A two-dimensional exciton moving across a magnetic field

An electron and a hole with mass ratio m_h/m_e = 1 have pseudomomentum K = 6 across a field B = 2, which puts their guiding centres K/B = 3 apart. In units with reduced mass and Coulomb coupling 1, their relative motion has H = ½p² + ½(x − 3)² + ½y² − 1/r. Enclose E, the lowest level with odd parity under y → −y, in the 2D continuum.

Bounds, including intermediate ones, are rounded outwards (lower ones down, upper ones up), and each ε up to which W ≥ 0 is proved is rounded down. Gaps and percentages come from the printed numbers.

Expanded, H = H₀ − 1/r with H₀ = ½p² + ½r² − 3x + 4.5. Its normal modes have Ω = 1 along x; Ω = 1 along y, with one quantum of 1 for the odd parity. So its spectrum in the sector starts at E₀ = 2.

Dropping the harmonic terms leaves the Coulomb level n = 3/2, so E ≥ −2/9. Giving 0.205p² to the attraction puts its level n = 3/2 at −(2/9)/0.41. Then H₀ − 0.205p² starts at 2·√0.59 ≥ 1.5362. Together, E ≥ 0.9941. From above, the trial function r e^(−λr) with n, abs(m) = 3/2, 1 has ⟨H⟩ = 0.5λ² − (2/3)λ + 4.5 + 2.5/λ², and λ = 1.7 gives E ≤ 5.6768.

To prove E ≥ ε, show that H − ε has no negative eigenvalue. For a share t of the kinetic energy, write H − ε = [t(p² + λ²)/2 − 1/r] + W. The bracket is diagonal in the Sturmians, which are Coulomb functions with the common exponent λ and ⟨1/r⟩ = 1. Its entries are tλn − 1, with n = radial nodes + |m| + ½, so only the first few are negative. If W ≥ 0, then W ≥ WP(PWP)⁻¹PW for any projector P (Aronszajn), and with P on a few Sturmians that leaves a finite matrix. For one function φ, with w = ⟨s, Wφ⟩ on each Sturmian s, the determinant changes sign, so that one negative eigenvalue is lifted, if ⟨φ, Wφ⟩ + Σw²/(tλn − 1) < 0. Sturmians left out of a table have w = 0.

Take t = 0.2, λ = 2.2 and ε = 1.3. Then H₀ − 0.1p² starts at 2·√0.8 ≥ 1.7888. That is at least ε + tλ²/2 = 1.784, so W ≥ 0. For the single Sturmian φ with n, abs(m) = 3/2, 1,
  Wφ = [2.64/r + 0.78 + ½r² − 3x]φ.
The table has each operator's element between s and φ at λ = 1. By scaling, w is their sum with the weights 0.78/2.2 ≈ 0.35455, 0.5/2.2³ ≈ 0.046957 and −3/2.2² ≈ −0.61983, plus 2.64 for s = φ.
s (n, abs(m)) | overlap | r² | x | w | tλn − 1 | w²/(tλn − 1)
3/2, 1 | 3/2 | 15/2 | 0 | 3.524 | −0.34 | −36.53
5/2, 1 | −√3/2 | −15√3/2 | 0 | −0.9170 | 0.1 | 8.409
5/2, 2 | 0 | 0 | 5√3/4 | −1.342 | 0.1 | 18.01
7/2, 1 | 0 | 15√6/4 | 0 | 0.4313 | 0.54 | 0.3445
7/2, 2 | 0 | 0 | −√15/4 | 0.6001 | 0.54 | 0.6669
9/2, 1 | 0 | −3√10/4 | 0 | −0.1114 | 0.98 | 0.013
The last column and ⟨φ, Wφ⟩ = 3.524 add up to −5.6 < 0. That lifts the bracket's only negative entry, so E ≥ 1.3.

Now P takes all Sturmians with n ≤ N. The upper bound is Rayleigh–Ritz's in the same shells, with its own λ, and both are checked in interval arithmetic.
N | functions | λ | t | lower | upper | gap/binding | seconds, given λ
3/2 | 1 | 2.1 | 0.21 | 1.31 | 5.7 | 13 | 0.01
5/2 | 3 | 2.1 | 0.152 | 1.50 | 4.0 | 7.6 | 0.02
7/2 | 6 | 2.2 | 0.12 | 1.58 | 3.0 | 4.3 | 0.01
11/2 | 15 | 2.2 | 0.101 | 1.651 | 2.03 | 1.1 | 0.02
15/2 | 28 | 2.5 | 0.0803 | 1.6670 | 1.752 | 0.26 | 0.02
21/2 | 55 | 3 | 0.05983 | 1.66997 | 1.6754 | 0.016 | 0.04
29/2 | 105 | 3 | 0.05979 | 1.670233 | 1.670331 | 3.0e-4 | 0.1
41/2 | 210 | 3 | 0.05978 | 1.6702414 | 1.67024743 | 1.8e-5 | 0.3
57/2 | 406 | 5 | 0.024 | 1.67024735676 | 1.67024735698 | 6.7e-10 | 0.4
The binding energy obeys 0.32975264302 ≤ E₀ − E ≤ 0.32975264324, and relative gaps use its lower end. The earlier lower bounds fall short of the best upper one by 574% (free atom), 205% (shared kinetic energy) and 112% (one-function projection).

Keeping only the lowest angular momenta, at N = 41/2 and the same λ, with t searched afresh:
max abs(m) | its weight in ψ at N = 57/2 (uncertified) | lower | upper
1 | 0.0831 | 1.22 | 5.6
2 | 0.2227 | 1.45 | 3.9
3 | 0.2686 | 1.56 | 2.8
4 | 0.2113 | 1.624 | 2.23
5 | 0.1237 | 1.655 | 1.93

At N = 41/2 and λ = 3, a small t leaves more Sturmians with tλn < 1, and a large t makes W ≥ 0 fail sooner:
t | 1/(tλ) | W ≥ 0 is proved up to ε = | lower
0.006 | 55.6 | 1.9669 | none found
0.01 | 33.3 | 1.9449 | none found
0.03 | 11.1 | 1.8347 | 1.670222
0.05978 | 5.58 | 1.67028 | 1.6702414
0.11 | 3.03 | 1.3917 | 1.391

The best Ritz function's moments (uncertified), with the first trial's in brackets, are ⟨1/r⟩ ≈ 0.336 (1.13), ⟨x²⟩ ≈ 8.87 (0.433), ⟨y²⟩ ≈ 1.47 (1.30) and ⟨x⟩ ≈ 2.89 (0).

Other levels, bounded the same way:
sector | level | lower | upper | level − E ≥ | ≤
even in y | 1 | 0.64503 | 0.64504 | −1.02522 | −1.02520

The sector's lowest level of H + gx is concave in g, and its slope is the mean ⟨x⟩. So the chords between lower bounds at ±g and E ≤ 1.67024735698 enclose that mean.
g | lower at g | lower at −g | mean ≥ | ≤
0.9 | 3.82557215757 | −1.35922053330 | 2.39 | 3.37
0.09 | 1.92605939135 | 1.40573990266 | 2.842 | 2.939
0.009 | 1.69622074934 | 1.64418701502 | 2.8859 | 2.8956
The exciton's velocity is dE/dK = 0.5·(3 − ⟨x⟩), so 0.0522 ≤ dE/dK ≤ 0.0571, against 1.5 without the field.